The saturation field of the spin-(1, ½, 5/2, 1) Heisenberg chain of linked three-pointed stars

Each cell n ∈ ℤ has spins aₙ, bₙ, cₙ and dₙ of lengths 1, ½, 5/2 and 1 (ħ = 1), and

H = H₀ − h Sᶻ_total, with H₀ = Σₙ [−aₙ·bₙ − bₙ·cₙ − bₙ·dₙ + 0.5 dₙ·aₙ₊₁].

Bracket h_sat, the least h at which the polarized state is a ground state.

Bounds are rounded outwards (lower ones down, upper ones up), but values after ≈ are rounded to the nearest.

The polarized state has ⟨H₀⟩ = −2 × 1/2 − 5/4 + 0.5 × 1 = −1.75 per cell. A magnon (one spin lowered by a step) of momentum k costs an eigenvalue of h + T, where the Hermitian matrix T has

T_aa = 0, T_bb = 4.5, T_cc = 0.5, T_dd = 0, T_ab = −0.5√2, T_ac = 0, T_ad = 0.5 e^(−ik), T_bc = −0.5√5, T_bd = −0.5√2, T_cd = 0.

With u = cos k, det(h + T) = (h + 0.5)(h³ + 4.5h² − 2.5h + 0.5u − 0.5). This is h(h + 5)(h + 0.5)(h − 0.5) at k = 0 and (h + 0.5)(h³ + 4.5h² − 2.5h − 1) at k = π. Over all k, the largest root in h occurs at k = π. Below it a magnon lowers the energy, so h_sat ≥ h₁ ≈ 0.7366396.

For each spin let ν = s − Sᶻ and β = S⁺/√(2s). Then, summing the quadratic form over sites, H = const + β†(h + T)β + V, with

V = Σₙ [−ν(aₙ)ν(bₙ) − ν(bₙ)ν(cₙ) − ν(bₙ)ν(dₙ) + 0.5 ν(dₙ)ν(aₙ₊₁) + h ν(aₙ)(ν(aₙ) − 1)/2 + (h + 0.5) ν(cₙ)(ν(cₙ) − 1)/5 + h ν(dₙ)(ν(dₙ) − 1)/2].

Magnons attract through ν(aₙ)ν(bₙ), ν(bₙ)ν(cₙ) and ν(bₙ)ν(dₙ), so h₁ might not suffice.

From above, H is the sum of the translates of

K = −a₂·b₂ − b₁·c₁ − b₁·d₁ + (1/2) d₁·a₂ − h[aᶻ₂ + (1/2) (bᶻ₁ + bᶻ₂) + cᶻ₁ + dᶻ₁],

whose polarized state lies below all its states with 1, 2, 3 and 4 magnons beyond h ≈ 0.775, 0.606, 0.493 and 0.357 respectively (no larger number needs more than the highest of these), so h_sat ≤ 0.775. Adding to K the best terms that cancel between translates gives 0.73664.

So 0.73663 ≤ h_sat ≤ 0.73664, which is within 0.00001 of h₁. The upper bound comes from K with the best terms added, by a separate certificate that is not printed.

With coupling g on dₙ·aₙ₊₁, the cluster d₁…b₃ confirms each h₁ as h_sat to 0.00001:

g | h₁ | reached at
0.25 | 0.3069 | k = π
0.75 | 1.2013 | k = π
1 | 1.6784 | k = π
1.5 | 2.6481 | k = π
2 | 3.6278 | k = π